Error bounds on the dipole moment μ_z of HGeCl

HGeCl lies in the yz plane, with z pointing from Ge to Cl and H on the +y side. It has Ge–H = 1.61 Å, Ge–Cl = 2.21 Å and ∠HGeCl = 95°. Ĥ is the Coulomb Hamiltonian of 12 electrons (38 more are frozen) in 9 orbitals: 15a′² 16a′² 17a′² 6a″² 18a′² 19a′² of Hartree–Fock (RHF) in cc-pVDZ, and the 3 virtual combinations closest to the STO-3G space. Its rounded integrals define a finite-basis problem, not the continuum one. Energies are in mEh, with totals counted from E(RHF) = −2535.436 Eh. The Fock levels are 15a′ −1070 (91% on Cl), 16a′ −674 (61% on Ge), 17a′ −494 (58% on Cl), 6a″ −458 (95% on Cl), 18a′ −455 (83% on Cl), 19a′ −355 (62% on Ge), 7a″ 74 (95% on Ge), 20a′ 231 (75% on Ge) and 21a′ 374 (56% on Ge). Percentages are uncertified weights of orbitals on atoms and, below, of vectors in excitations i → a of the RHF determinant (only the largest are listed).

ψ is the lowest of 1316 ¹A′ states (in Cs), and A is the dipole moment μ_z, Σqz over all charges q, about the centre of nuclear charge (in D). Operators are projected on these states. Atomic orbitals are the valence STO-3G functions, projected on the active orbitals and Löwdin-orthogonalized. Enclose ⟨A⟩ in ψ from the means E, a and standard deviations σ, Δ of Ĥ, A in trial states φ: the normalized Møller–Plesset wavefunctions through a given order. A sharp floor under the second level may be used. Bounds are rounded outwards. Widths are taken from the printed bounds; other table entries, intermediate steps and diagnostics use unrounded values.

As an exception, ratios quoted in the text come from the printed numbers. Bounds on sin θ are rounded up, and the worst-case cos θ down.

The one-electron matrix of A has the rounded eigenvalues −9.43, −6.9, −6.82, −4.71, 0.82, 3.54, 3.6, 4.32, 7, and the frozen electrons add 30.44. Filling the unrounded ones from either end with 6 pairs gives A₋ = −16.6 ≤ A ≤ A₊ = 59.6. Shell by shell, RHF gives 30.438 (frozen electrons) − 2×6.205 (15a′) + 2×1.132 (16a′) − 2×2.792 (17a′) − 2×6.432 (6a″) − 2×4.883 (18a′) + 2×2.757 (19a′) ≈ −2.41. The determinant's Δ² = 2×2.60² (17a′ → 20a′) + 2×2.45² (19a′ → 20a′) + 2×2.44² (18a′ → 20a′) + 2×1.96² (6a″ → 7a″) + 2×1.07² (18a′ → 21a′) + … ≈ 6.94², and its σ² = 206² is 9.3% 19a′² → 21a′², 8.2% 17a′ 19a′ → 21a′² and 7.4% 16a′² → 7a″². The second ¹A′ level (82% 6a″ → 7a″), rounded down, is β = 224. A verified Cholesky factorization of Ĥ − β plus a rank-one term proves that only ψ lies below it (this step needs the whole matrix, and is not timed below).

Write ψ = φ cos θ + χ sin θ, with χ ⊥ φ. Any admixture of levels above β adds to the spread of φ's energy, so (Temple, Eckart) tan θ ≤ σ/(β − E), which for order 1 is 77.93/(224 + 35.7): at worst, sin θ = 0.288 and cos θ = 0.9576. If B ⪰ 0 has mean b in φ, Cauchy–Schwarz gives ⟨B⟩ ≥ ⟨ψ|B|φ⟩²/b ≥ (b cos θ − Δ sin θ)²/b for a positive bracket (Weinhold). Here a = −2.36 and Δ = 6.454. For B = A + 16.6 the bracket is 14.24×0.9576 − 6.454×0.288 = 11.78, so ⟨A⟩ ≥ −16.6 + 11.78²/14.24 ≈ −6.9. For B = 59.6 − A the bracket is 61.96×0.9576 − 6.454×0.288 = 57.47, so ⟨A⟩ ≤ 59.6 − 57.47²/61.96 ≈ 6.3.

The same steps for each trial state, with the milliseconds taken to find it, give:
φ | dimension | ms | E | σ | a | Δ | sin θ ≤ | lower | upper
RHF | 1 | <0.1 | 0.0 | 206 | −2.41 | 6.94 | 0.677 | −14.3 | 32.6
order 1 | 106 | 2 | −35.7 | 77.9 | −2.36 | 6.45 | 0.288 | −6.9 | 6.3
order 2 | 891 | 4 | −41.0 | 36.2 | −2.18 | 6.45 | 0.136 | −4.2 | 0.7
order 3 | 1316 | 6 | −42.0 | 19.2 | −2.15 | 6.42 | 0.0722 | −3.2 | −0.9
order 4 | 1316 | 8 | −42.2 | 11.7 | −2.12 | 6.42 | 0.0439 | −2.8 | −1.4
order 6 | 1316 | 11 | −42.3 | 6.90 | −2.12 | 6.41 | 0.0260 | −2.46 | −1.74
order 8 | 1316 | 15 | −42.3 | 6.24 | −2.11 | 6.41 | 0.0235 | −2.43 | −1.78

Every interval contains the RHF value, −2.4096, so the direction of the correlation shift is not decided. ⟨A⟩ is negative, as order 3 is the first to prove. The width at order 8 is 2.2 times 0.295, the distance from RHF's −2.410 to the uncertified true −2.115.

Diagonalization (uncertified) gives E₀ = −42.27 and ⟨A⟩ = −2.115, and locates the slack. For some of the trial states, the table compares the bound on sin θ that an exact E₀ would allow with the true value, and then shows what the error χ is made of and how much it changes ⟨A⟩:
φ | E − E₀ | Eckart's √((E − E₀)/(β − E₀)) | true sin θ | χ | cosine of χ and (A − a)φ | linear term, sin 2θ ⟨χ, Aφ⟩ | ⟨A⟩ − a
order 1 | 6.6 | 0.16 | 0.096 | 66% doubles | 0.20 | 0.25 | 0.25
order 2 | 1.3 | 0.071 | 0.044 | 63% doubles | 0.11 | 0.059 | 0.060
order 3 | 0.31 | 0.035 | 0.022 | 45% doubles | 0.13 | 0.035 | 0.035
order 4 | 0.084 | 0.018 | 0.011 | 50% doubles | 0.046 | 0.0063 | 0.0066
order 6 | 0.013 | 0.0069 | 0.0030 | 43% doubles | 0.0039 | 0.00015 | 0.00024

At order 2, the bound on sin θ is 3.1 times the truth: it allows for an error only 266 above E₀, while the root-mean-square excitation is 826. For order 2, (A − a)φ is 95% singles and χ mainly doubles, and taking the two as parallel overstates the linear term 9.1-fold.

With order 8's sin θ ≤ 0.0235, other observables are bounded too:
observable | range | RHF | a | Δ | lower | upper
quadrupole moment Θ_xx, ½Σq(3x² − r²) over all charges q, about the centre of nuclear charge (in ea₀²) | [−21.5, 14.7] | 3.94 | 3.55 | 4.56 | 3.32 | 3.77
Ge–H spin correlation, the scalar product of the valence spins on the two atoms | [−1.25, 0.5] | −0.358 | −0.441 | 0.448 | −0.462 | −0.419

Varying Ge–Cl, with new orbitals, order 8 gives:
Ge–Cl | β − E | σ | sin θ ≤ | range | a | Δ | lower | upper
1.90 Å | 341 | 1.20 | 0.00353 | [−14.3, 53.3] | −0.022 | 5.97 | −0.065 | 0.021
2.21 Å | 266 | 6.24 | 0.0235 | [−16.6, 59.6] | −2.11 | 6.41 | −2.43 | −1.78
2.60 Å | 197 | 30.0 | 0.151 | [−18.9, 68.3] | −4.6 | 6.94 | −6.9 | −0.8
3.00 Å | 146 | 134 | 0.676 | [−20.9, 77.7] | −6.7 | 7.74 | −19.0 | 39.3
3.50 Å | −35 | 703 | no bound | – | – | – | – | –